Beyond T2 with three-electron density matrices: cyanodiazomethane (C₂HN₃) with C2–N3 at 2 Å, (6e, 6o)

The model geometry is planar Cs, with these bond lengths in Å: N1–N2 1.12; C1–N2 1.26; C1–C2 1.41; C2–N3 1.15; C1–H 1.08. Angles: N1–N2–C1 180°, C1–C2–N3 180°, C2–C1–N2 122°, H–C1–N2 120°. From there C2–N3 is set to 2 Å, the pieces moving rigidly. H is the Coulomb Hamiltonian of 6 electrons in the 6 natural orbitals of a ¹A′ CASSCF/6-31G solution, with 14 inner orbitals (12 a′, 2 a″) kept full. This finite model is defined by its integrals in double precision, and its lower bounds say nothing about the continuum.

Orbitals (Cs labels; main atomic weights):
1 (a′): σ(C2–N3); N3 2p 42%, C2 2p 28%
2 (a″): π(C2–N3); N3 2p 62%, C2 2p 33%
3 (a′): in-plane π(C2–N3); N3 2p 55%, C2 2p 44%
4 (a′): in-plane π*(C2–N3); C2 2p 53%, N3 2p 45%
5 (a″): π*(C2–N3); C2 2p 52%, N3 2p 38%
6 (a′): σ*(C2–N3); N3 2p 57%, C2 2s 22%

The determinant Φ with occupations |222000⟩ lies at −238.9759 hartree. E is H's lowest singlet eigenvalue, in millihartree (mEh) from there, and −E will be called the correlation energy. How much of the gap that the two-electron conditions leave do the four three-electron conditions close, and which of them matter?

Energy bounds are rounded outwards (lower ones down, upper ones up). The gaps and percentages that follow come from the printed numbers, except the last sentence's shares, which are rounded to add up to 100%.

⟨H⟩ is linear in the one- and two-electron density matrices (the moments), so its minimum under conditions that every state obeys is a lower bound, here certified in interval arithmetic. The minimizing moments are called the optimum. With annihilators a, occupations n = a†a and their total N, ⟨B†B⟩ ≥ 0 for any linear combination B of monomials aa (D), a†a† (Q) or a†a (G). For aaa (T1) or a†aa (T2), the three-electron terms cancel in ⟨B†B + BB†⟩ ≥ 0. The moments are spin-invariant, and obey the sum rules ⟨X(N − 6)⟩ = ⟨XS_z⟩ = 0 for X = 1 or a†a.

Full CI (95 ¹A′ functions) gives a state Ψ with the leading weights |222000⟩ 0.502, |220200⟩ 0.116, |211110⟩ 0.091, |202020⟩ 0.077, |121101⟩ 0.044, |112011⟩ 0.041. With such a weight, Φ may lie well above the Hartree–Fock determinant, which would make relative gaps look smaller. Ψ proves E ≤ −339.560 and is numerically exact, so a lower bound's gap to that is its own slack. With two-electron moments alone:
conditions | E ≥ | gap | gap over −E | seconds
DQG | −358.97 | 19.41 | 5.7% | 0.08
DQG+T1 | −350.24 | 10.68 | 3.1% | 0.1
DQG+T1+T2 | −344.11 | 4.55 | 1.3% | 0.6

T1 and T2 each ask only that a sum of two squares be positive. With three-electron moments as further unknowns, each square can be held positive alone: ⟨B†B⟩ ≥ 0 for B of type aaa (D3) and a†a†a† (Q3), which add up to T1, and a†aa (E3) and a†a†a (F3), which add up to T2. The sum rules, now also with X = a†a†aa, tie the 20 electron triples to the 15 pairs. The unknowns grow from 204 to 1,579, and the new conditions are matrices of these sizes, by spatial symmetry.
operators | a′ | a″
D3, Q3, spin 1/2 | 36 | 34
D3, Q3, spin 3/2 | 8 | 12
E3, F3, spin 1/2 | 112 | 104
E3, F3, spin 3/2 | 44 | 46

Each line below adds some of them to DQG+T1+T2. An eigenvalue is the least value of a condition's mean square over B with coefficients of norm 1, and the last column has those below −10⁻⁵ of the conditions left out, at the optimum found. That optimum is uncertified. Its three-electron moments do not enter ⟨H⟩ and need not be unique, so one violated inequality can sometimes be mended at no cost, even where the whole condition cannot.
added | E ≥ | gap over −E | share of the DQG+T1+T2 gap closed | seconds | eigenvalues
D3 and Q3 | −343.98 | 1.3% | 2.9% | 3.2 | E3 −0.032, F3 −0.031
E3 | −340.539 | 0.29% | 78% | 4.5 | D3 −0.00036, Q3 −0.0020, F3 −0.0027
F3 | −340.428 | 0.26% | 81% | 4.2 | D3 −0.0018, Q3 −0.00030, E3 −0.0023
E3 and F3 | −340.167 | 0.18% | 87% | 5.0 | D3 −0.00007, Q3 −0.00010
all four | −340.161 | 0.18% | 87% | 5.4 | –

With D3 and Q3, the optimum violates E3, for example on orbitals 1 [σ(C2–N3)], 2 [π(C2–N3)] and 3 [in-plane π(C2–N3)]. Take B₁ = a†₁↓a₂↑a₁↑ and B₂ = a†₃↓a₃↑a₂↑.
rounded mean of | Ψ | optimum
B₁†B₁ = n₁↑(1−n₁↓)n₂↑ = n₁↑n₂↑ − n₁↑n₁↓n₂↑ | 0.0225 | 0.0224
B₂†B₂ = n₂↑n₃↑(1−n₃↓) | 0.0251 | 0.0214
B₁†B₂ = −n₂↑a†₁↑a†₃↓a₃↑a₁↓ | 0.0216 | 0.0249
In the last column the cross term's size exceeds the Cauchy–Schwarz limit √(0.0224×0.0214) = 0.0219. For B = B₁ − B₂, ⟨B†B⟩ = 0.0224 + 0.0214 − 2×0.0249 = −0.0060, against 0.0044 in Ψ. T2 lets this pass, because the optimum's ⟨BB†⟩ is about 0.014, which makes up for it. Imposing this 2×2 block alone gains next to nothing.

The optima can be compared with Ψ. In this selection, n with no arrow counts both spins, and S is an orbital's spin.
rounded mean of | Ψ | all four | DQG+T1+T2 | DQG
n₁ | 1.757 | 1.757 | 1.758 | 1.779
n₂ | 1.556 | 1.558 | 1.566 | 1.561
n₃ | 1.471 | 1.476 | 1.491 | 1.453
n₄ | 0.528 | 0.523 | 0.509 | 0.549
n₅ | 0.442 | 0.440 | 0.432 | 0.430
n₆ | 0.246 | 0.245 | 0.244 | 0.227
a†₄↑a†₄↓a₃↓a₃↑ | −0.339 | −0.338 | −0.332 | −0.332
a†₅↑a†₅↓a₂↓a₂↑ | −0.298 | −0.297 | −0.290 | −0.265
a†₆↑a†₆↓a₁↓a₁↑ | −0.203 | −0.202 | −0.203 | −0.203
S₄·S₅ | −0.069 | −0.068 | −0.070 | −0.091
S₂·S₃ | −0.069 | −0.068 | −0.070 | −0.085

So −340.161 ≤ E ≤ −339.560. The three-electron conditions divide the gap by about 4.55/0.601 = 7.6, for 9.0 times the run time. What is left is the sum of the certificate's squares in Ψ. In the one found, before rounding, F3 holds 51%, E3 holds 42%, Q3 holds 4% and D3 holds 3%.